Using the spin of an open shell in a 2-RDM bound: 7 electrons in 6 orbitals of the isocyanato radical with its N–C bond stretched to 2.50 Å

The isocyanato radical (CNO, SMILES [N]=C=O), with its N–C bond stretched from 1.20 to 2.50 Å. It lies along z. Bond lengths in Å: C–O 1.16. We keep 7 electrons in 6 localized ROHF/def2-SVP orbitals of the doublet, and freeze the other 14. Filled in the mean field: 1 = sp(C), 2 = s(N), 3 = px(N). Half filled: 4 = py(N). Empty: 5 = πx*(C–O), 6 = pz(N).

H = Σ h_pq E_pq + ½ Σ (pq|rs)(E_pq E_rs − δ_qr E_ps), where E_pq = a_p†a_q + b_p†b_q, and a and b annihilate up and down electrons. Our bounds are for this finite model, defined by these rounded integrals, with h_pq = h_qp, (pq|rs) = (qp|rs) = (rs|pq) and all others zero. All energies are in millihartree.
h11 = −2487, h22 = −3884, h33 = −3391, h44 = −3433, h55 = −1740, h66 = −3486, h12 = −53, h16 = 174, h26 = 95, h35 = 77
(11|11) = 633, (11|22) = 252, (11|33) = 247, (11|44) = 247, (11|55) = 511, (11|66) = 277, (22|22) = 681, (22|33) = 655, (22|44) = 666, (22|55) = 195, (22|66) = 675, (33|33) = 679, (33|44) = 621, (33|55) = 193, (33|66) = 630, (44|44) = 703, (44|55) = 192, (44|66) = 641, (55|55) = 570, (55|66) = 212, (66|66) = 724
(12|12) = 3, (13|13) = 1, (14|14) = 1, (15|15) = 76, (16|16) = 20, (23|23) = 135, (24|24) = 137, (25|25) = 1, (26|26) = 136, (34|34) = 35, (35|35) = 2, (36|36) = 35, (46|46) = 36, (56|56) = 3
(11|16) = 62, (11|26) = −45, (11|35) = 11, (22|12) = 1, (22|16) = −55, (22|26) = 1, (22|35) = −26, (33|12) = 1, (33|16) = −50, (33|26) = −4, (33|35) = −28, (44|12) = 1, (44|16) = −51, (44|26) = −4, (44|35) = −24, (55|12) = −4, (55|16) = 54, (55|26) = −29, (55|35) = 14, (66|12) = 3, (66|16) = −57, (66|26) = −7, (66|35) = −24
(12|16) = −2, (12|26) = −18, (13|15) = 5, (13|23) = 1, (13|36) = −5, (13|56) = 1, (14|46) = −5, (15|23) = 7, (15|25) = −3, (15|36) = −2, (15|56) = 13, (16|26) = −1, (16|35) = 5, (23|25) = −8, (23|36) = −3, (24|46) = −3, (26|35) = −3, (34|45) = −2, (36|56) = −2

How cheaply can we narrow the window on the energy E of the lowest doublet, and how much comes from its spin alone? The variational 2-RDM (two-electron reduced density matrix) lower bound, or bootstrap, is a semidefinite program. Its unknowns are the one- and two-body moments (expectation values), and it minimizes ⟨H⟩ under conditions that the true state meets. The moments that it finds, the minimizer, need not be those of any state. They can be taken real, and averaged over spin rotations and the changes of orbitals' signs that leave H unchanged. For an open shell, averaging over rotations makes the program smaller but the bound weaker. We start with the sum rules ⟨N⟩ = 7, ⟨E_pq N⟩ = 7⟨E_pq⟩ and ⟨S²⟩ = ¾, and with ⟨O†O⟩ ≥ 0 for every O that removes two electrons (the P condition), adds two (Q) or moves one (G). Our plan from the start is to take the state with Sz = S in place of the average over rotations. In the first step we compare that with some cheap conditions, and then we set a target for the gap. At each later step we try further conditions, going on to larger ones, up to a limit, if none gains much. We shortlist them by their results, and from that list keep the cheapest that meets the target, or else the cheapest that gains at least nine tenths as much as the best.

For orbital 1, say, α1 = a1†a1, β1 = b1†b1, α1′ = 1 − α1, n1 = E11, m1 = 2 − n1, q1 = n1 − 1, S1 is its spin, and s1 projects on single occupation. A configuration lists the number of electrons in each orbital. The upper bound comes from a trial state, here the lowest doublet eigenvector, at −13761.225. Its main configurations, with their weights rounded down, are 222100 90.0%, 220102 8.1%, 202102 0.71%, 022120 0.67%, 121111 0.27%, 020122 0.06%. Numbers are computed in floating point unless they are called proved. Proved bounds are rounded outwards. Unproved energies and gains can be off by 1 in their last digit, as we round them so that they add up. Working uses the printed numbers, an expectation value given without working uses the unrounded moments, and a 0 may be a small number rounded.

Step 1. P, Q and G give −13772.229, which leaves a gap of 11.004. We show a few of the moments, rounded, in units of 10⁻⁴. We mostly pick ones that differ a lot from the trial state's, or that a test below depends on.
moment | meaning | trial state | minimizer
m3 | holes in px(N) | 1675 | 4822
q4 | excess electrons in py(N) | 0 | 2222
s4 | py(N) singly occupied | 10000 | 7520
S3·S5 | spin correlation of px(N) and πx*(C–O) | −21 | −604
S4·S5 | spin correlation of py(N) and πx*(C–O) | −8 | −639
E61 | an electron from sp(C) to pz(N) | −14 | −619
E51² | a pair from sp(C) to πx*(C–O) | −1718 | −2505
Against the trial state, the minimizer changes the terms of H that move no electrons by +6.65. Among the others, it saves most on moving an electron from sp(C) to pz(N) (−8.57), then a pair from sp(C) to πx*(C–O) (−5.98), then a pair from py(N) to pz(N) (−5.46).

In this step we search separately for inequalities that involve the total spin, and reserve up to two numbered tests for them, even if other kinds of test promise more. To find the other numbered tests, we scan thousands of simple inequalities and equations at the minimizer, and pick a few that it breaks, favouring short ones with a large estimated gain.

(1) While πx*(C–O) holds one electron, the other orbitals have spin 0 or 1, to make ½ in all. Then S5·S = ½(S² + S5² − (S − S5)²) is ¾ or −¼. So S5·S ≥ −¼ s5.
⟨S5·S⟩ = ⟨¾ s5 + S1·S5 + S2·S5 + S3·S5 + S4·S5 + S5·S6⟩ = ¾(516) + 90 + (−11) + (−604) + (−639) + (−347) = −1124
⟨¼ s5 + S5·S⟩ = ¼(516) + (−1124) = −995, which is impossible. The trial state gives 2.6.

(2) Let T = S1 + S5, the spin of sp(C) and πx*(C–O), and R = S − T. They must couple to spin ½, so T·S = ½(S² + T² − R²) is 0 if T² = 0, and otherwise has these ranges: T² = ¾, −¼ to ¾; T² = 2, −½ to 1. So T² + 3 T·S ≥ 0.
⟨T²⟩ = ⟨¾ s1 + ¾ s5 + 2 S1·S5⟩ = ¾(320) + ¾(516) + 2(90) = 807
⟨T·R⟩ = ⟨S1·S2 + S1·S3 + S1·S4 + S1·S6 + S2·S5 + S3·S5 + S4·S5 + S5·S6⟩ = 0 + (−471) + (−553) + (−309) + (−11) + (−604) + (−639) + (−347) = −2934
With T·S = T² + T·R, ⟨T² + 3 T·S⟩ = ⟨4 T² + 3 T·R⟩ = 4(807) + 3(−2934) = −5574, which is impossible. The trial state gives 28.6.

(3) The spin of πx*(C–O) can't pair fully with px(N) and py(N) at once. They have spin j ≤ 1, and its product with a spin ½ is at least −(j + 1)/2. So S5·(S3 + S4) ≥ −s5.
⟨s5 + S3·S5 + S4·S5⟩ = 516 + (−604) + (−639) = −727, which is impossible. The trial state gives 3.7.

Erdahl's T2 condition is ⟨O†O + OO†⟩ ≥ 0 for any sum O of products of a creator followed by two annihilators. The three-body terms cancel. T2′ extends T2 by letting each of its two squares add its own single annihilators, on any of the same orbitals, to O. Braces limit O to some orbitals. Three sets in braces give the orbitals for each of O's three factors. Doublet or quartet limits O to that spin. We can ask that a few orbitals have a positive reduced density matrix, with only the electron numbers and spins that the other orbitals can complete. Its higher moments are new unknowns, shared with any other condition on those orbitals.
A condition's cost is its number of Lagrange multipliers: one for an equation or inequality, and r(r + 1)/2 for each spin block with r rows, which makes 2034 for P, Q and G. Its least eigenvalue is that of its matrix at the current minimizer, in the moments' units, with a row for each distinct product of operators. Its gain is the rise in the bound when we add it and solve again. A density matrix has a row for each allowed state. Higher moments are chosen to make the least eigenvalue as large as possible, even where kept conditions share them.
Instead of averaging over rotations, we can take the member |ψ⟩ of the multiplet with Sz = S. Its up and down moments are then separate unknowns, the sum rules say that N↑ − 4, N↓ − 3 and S₊ = Σ a_p†b_p annihilate it, and each block has one change in Sz instead of one spin.
To search for good orbitals for a type of condition, we estimate the gains of many choices, solve with up to three of the most promising, and list the best. Other candidates may just take the orbitals of a numbered test. In all we solve with 14 conditions, and list 9.
condition | cost | least eigenvalue | gain
(2) alone | 1 | – | 6.500
(3) alone | 1 | – | 3.081
(1) alone | 1 | – | 4.233
quartet T2 on {1,4,5} | 45 | −260 | 3.915
density matrix of {3,4,5} | 104 | −23 | 3.342
density matrices of {1,4,5} and {1,4,6} | 208 | −37 | 5.256
T2′ on {1,3,4,5,6}†{1}{5,6} | 520 | −259 | 6.770
density matrix of {1,4,5,6} | 846 | −11 | 7.495
P, Q and G for Sz = S | 5772 | – | 9.012
Taking Sz = S gains most in this table, but we put a low cap on the others' cost. Adding all of T1 instead, as defined below, would gain 7.944 at a cost of 2695. As planned, we take Sz = S from now on, and the gap falls to 1.992. We set a target of 0.3.

Step 2.
moment | meaning | trial state | minimizer
s4 | py(N) singly occupied | 10000 | 9602
m1n5 | holes in sp(C) times electrons in πx*(C–O) | 329 | 446
α3 − β3 | spin density of px(N) | 10 | 414
α4 − β4 | spin density of py(N) | 9994 | 9547
E61 | an electron from sp(C) to pz(N) | −14 | −272

T1 is like T2, but for products of three annihilators. The negative eigenvalues of the whole T1 matrix, over spin orbitals, add up to −646 in those units, with most weight on products of the orbitals 135 (20%), 145 (10%), 156 (8%) and 155 (7%). Those of T2 add up to −2978, led by 6†15 (10%), 3†15 (7%), 1†16 (6%) and 1†13 (5%).

(4) X = α5 + β5 − β1′ takes integer values, so X(X − 1) ≥ 0.
⟨½X(X − 1)⟩ = ⟨β1′ − β1′α5 − β1′β5 + α5β5⟩ = 112 − 105 − 105 + 88 = −10, which is impossible. The trial state gives 3.2. Mixing in 10/13.2 ≈ 76% of the trial state would repair it, so alone it can close at most that much of the gap.

Spin-resolved P, Q and G count only the part of O|ψ⟩ whose spin equals its Sz = M ≥ 0. With O′ = [S₊, O] and O″ = [S₊, O′], its squared norm is ⟨O†O⟩ − ⟨O′†O′⟩/(2M + 2) + ⟨O″†O″⟩/(2(2M + 2)(2M + 3)).
(5) O = 2 b1a5 + a1b5 leads to M = ½, and has O′ = 3 b5b1 and O″ = 0.
⟨O†O⟩ = ⟨4 α5 + β5 − 4 β1′α5 − α1′β5 − 4 a1†b5†b1a5⟩ = 4(111) + 160 − 4(105) − 138 − 4(−4) = 62
⟨O′†O′⟩ = ⟨9 β5 − 9 β1′β5⟩ = 9(160) − 9(105) = 495
So the part with that spin has a squared norm proportional to 3⟨O†O⟩ − ⟨O′†O′⟩ = 3(62) − 495 = −309, which is impossible. The trial state gives 19.9.

The quadrupole sum rules say that all two-body operators of spin 2 have zero expectation in a doublet. A triangle inequality says that the probabilities of an occupation pattern on three spin orbitals and of its opposite have a nonnegative sum.
We solve with 14 conditions, and list 11.
condition | cost | least eigenvalue | gain
(5) alone | 1 | – | 0.052
(4) alone | 1 | – | 0.130
density matrix of {1,5} | 26 | – | 0.130
quadrupole sum rules | 120 | – | 0.095
T2 on {1,3,6}†{1}{1,5,6} | 504 | −36 | 0.366
T1 on {1,2,5,6} | 620 | −17 | 0.628
density matrices of {1,2,5}, {1,3,5} and {1,5,6} | 654 | – | 1.277
spin-resolved P | 786 | −26 | 0.077
spin-resolved Q | 786 | −33 | 0.165
all triangle inequalities | 880 | −17 | 0.169
spin-resolved G | 3294 | −42 | 0.312
We keep the density matrices of {1,2,5}, {1,3,5} and {1,5,6}, and the gap falls to 0.715.

Step 3.
moment | meaning | trial state | minimizer
q4 | excess electrons in py(N) | 0 | 95
s4 | py(N) singly occupied | 10000 | 9892
α3 − β3 | spin density of px(N) | 10 | 173
α4 − β4 | spin density of py(N) | 9994 | 9834
E61 | an electron from sp(C) to pz(N) | −14 | −71

The negative eigenvalues of T1 add up to −250, led by 135 (19%), 156 (15%), 145 (11%) and 236 (8%). Those of T2 add up to −983, led by 6†15 (8%), 3†15 (7%), 5†35 (6%) and 5†56 (6%).

(6) In a doublet, the spins of px(N) and πx*(C–O) are correlated equally along every axis, since 3 S3z S5z − S3·S5 has spin 2, which can't couple ½ to ½.
⟨3 S3z S5z − S3·S5⟩ = ⟨−½ α3′α5 + ½ β3′α5 + ½ α3′β5 + a3†b5†b3a5 − ½ β3′β5⟩ = −½(19) + ½(21) + ½(13) + 15 − ½(59) = −7, which is impossible.

We solve with 10 conditions, and list 8.
condition | cost | least eigenvalue | gain
T1 on {1,4,5} | 92 | −7.4 | 0.016
quadrupole sum rules | 120 | – | 0.112
density matrix of {1,4,6} | 218 | – | 0.054
T2 on {4,5,6}†{5}{1,3} | 384 | −9.8 | 0.038
T1 on {1,2,5,6} | 620 | −2.5 | 0.009
spin-resolved P | 786 | −19 | 0.063
spin-resolved Q | 786 | −20 | 0.079
spin-resolved G | 3294 | −20 | 0.203
The last addition has cut the gain of T1 on {1,2,5,6} from 0.628 to 0.009. We keep spin-resolved G, and the gap falls to 0.512.

Step 4. The unit is now 10⁻⁵.
moment | meaning | trial state | minimizer
s4 | py(N) singly occupied | 100000 | 99550
α3 − β3 | spin density of px(N) | 102 | 767
α4 − β4 | spin density of py(N) | 99936 | 99265
S2·S4 | spin correlation of s(N) and py(N) | 0 | 30
E61E53 | electrons from sp(C) to pz(N) and from px(N) to πx*(C–O) | −9689 | −11895
Against the trial state, the minimizer changes the terms of H that move no electrons by +0.85. Among the others, it saves most on moving two electrons from sp(C) and px(N) to πx*(C–O) and pz(N) (−0.23), then a pair from sp(C) to πx*(C–O) (−0.21), then an electron from sp(C) to pz(N) (−0.19).

The negative eigenvalues of T1 add up to −1756, led by 135 (23%), 156 (21%), 356 (6%) and 125 (6%). Those of T2 add up to −8381, led by 6†15 (8%), 1†16 (6%), 3†15 (6%) and 5†56 (6%).

(7) The spin of py(N) can couple to s(N) only while that holds one electron, and S2·S4 is −¾ in a singlet and ¼ in a triplet. So S2·S4 ≤ ¼ s2.
⟨¼ s2 − S2·S4⟩ = ¼(50) − 30 = −17.5, which is impossible. The trial state gives 6.2. So alone it can close at most 17.5/23.7 ≈ 74% of the gap.

We solve with 14 conditions, and list 10.
condition | cost | least eigenvalue | gain
(7) alone | 1 | – | 0.005
quadrupole sum rules | 120 | – | 0.033
T2 on {1,3}†{1}{5,6} | 176 | −84 | 0.010
density matrix of {1,2,6} | 218 | – | 0.070
T1 on {1,3,5,6} | 620 | −158 | 0.129
density matrices of {1,2,4}, {1,2,6} and {2,4,6} | 654 | – | 0.077
spin-resolved P | 786 | −35 | 0.002
spin-resolved Q | 786 | −27 | 0.004
T2 on {1,3,6}†{1,5}{1,5,6} | 1212 | −137 | 0.068
T1 on {1,5}{1,2,3,6}{1,2,5,6} | 1650 | −167 | 0.158
We keep T1 on {1,5}{1,2,3,6}{1,2,5,6}, and the gap falls to 0.354.

Step 5.
moment | meaning | trial state | minimizer
q4 | excess electrons in py(N) | 0 | 451
s4 | py(N) singly occupied | 100000 | 99400
α3 − β3 | spin density of px(N) | 102 | 786
α4 − β4 | spin density of py(N) | 99936 | 99157
E61 | an electron from sp(C) to pz(N) | −144 | −494

The negative eigenvalues of T1 add up to −348, led by 135 (16%), 266 (12%), 156 (12%) and 234 (10%). Those of T2 add up to −2065, led by 6†15 (9%), 3†15 (8%), 5†35 (5%) and 2†25 (5%).

(8) In a doublet, the spins of sp(C) and πx*(C–O) are correlated equally along every axis, since 3 S1z S5z − S1·S5 has spin 2, which can't couple ½ to ½.
⟨3 S1z S5z − S1·S5⟩ = ⟨−½ α1′α5 + ½ β1′α5 + ½ α1′β5 + a1†b5†b1a5 − ½ β1′β5⟩ = −½(845) + ½(830) + ½(924) + (−40) − ½(855) = −13, which is impossible.

We solve with 10 conditions, and list 7.
condition | cost | least eigenvalue | gain
T1 on {2,3,4} | 92 | −4.3 | 0.001
quadrupole sum rules | 120 | – | 0.033
density matrix of {1,2,6} | 218 | – | 0.050
T2 on {2,6}†{1,2}{1,6} | 462 | −11 | 0.013
spin-resolved P | 786 | −9.4 | 0.001
spin-resolved Q | 786 | −8.5 | 0.003
density matrices of {1,2,4}, {1,2,6}, {2,3,4} and {2,4,6} | 872 | – | 0.057
We keep the density matrices of {1,2,4}, {1,2,6}, {2,3,4} and {2,4,6}, and the gap falls to 0.297.

That meets the target. All three spin-resolved conditions and the quadrupole sum rules, in place of our additions, would leave 1.563. Leaving out each addition in turn would lose 0.282, 0.132, 0.138 and 0.057. For comparison, P, Q and G for Sz = S would leave 0.624 with all of T1 at a cost of 8610, or 0.060 with all of T2′ at a cost of 109632.

For the conditions that we kept, the Lagrange multipliers write H as a constant plus terms with nonnegative expectation values (a sum-of-squares certificate, too long to print). Rounding them and the trial state, checking in exact arithmetic and rounding the result outwards proves −13761.523 ≤ E ≤ −13761.225.
Evaluating the certificate in the trial state shows where the remaining gap is, rounded so as to add up: 0.006 in P, 0.007 in Q, 0.009 in G, 0.083 in the density matrices of {1,2,5}, {1,3,5} and {1,5,6}, 0.121 in spin-resolved G, 0.052 in T1 on {1,5}{1,2,3,6}{1,2,5,6} and 0.019 in the density matrices of {1,2,4}, {1,2,6}, {2,3,4} and {2,4,6}.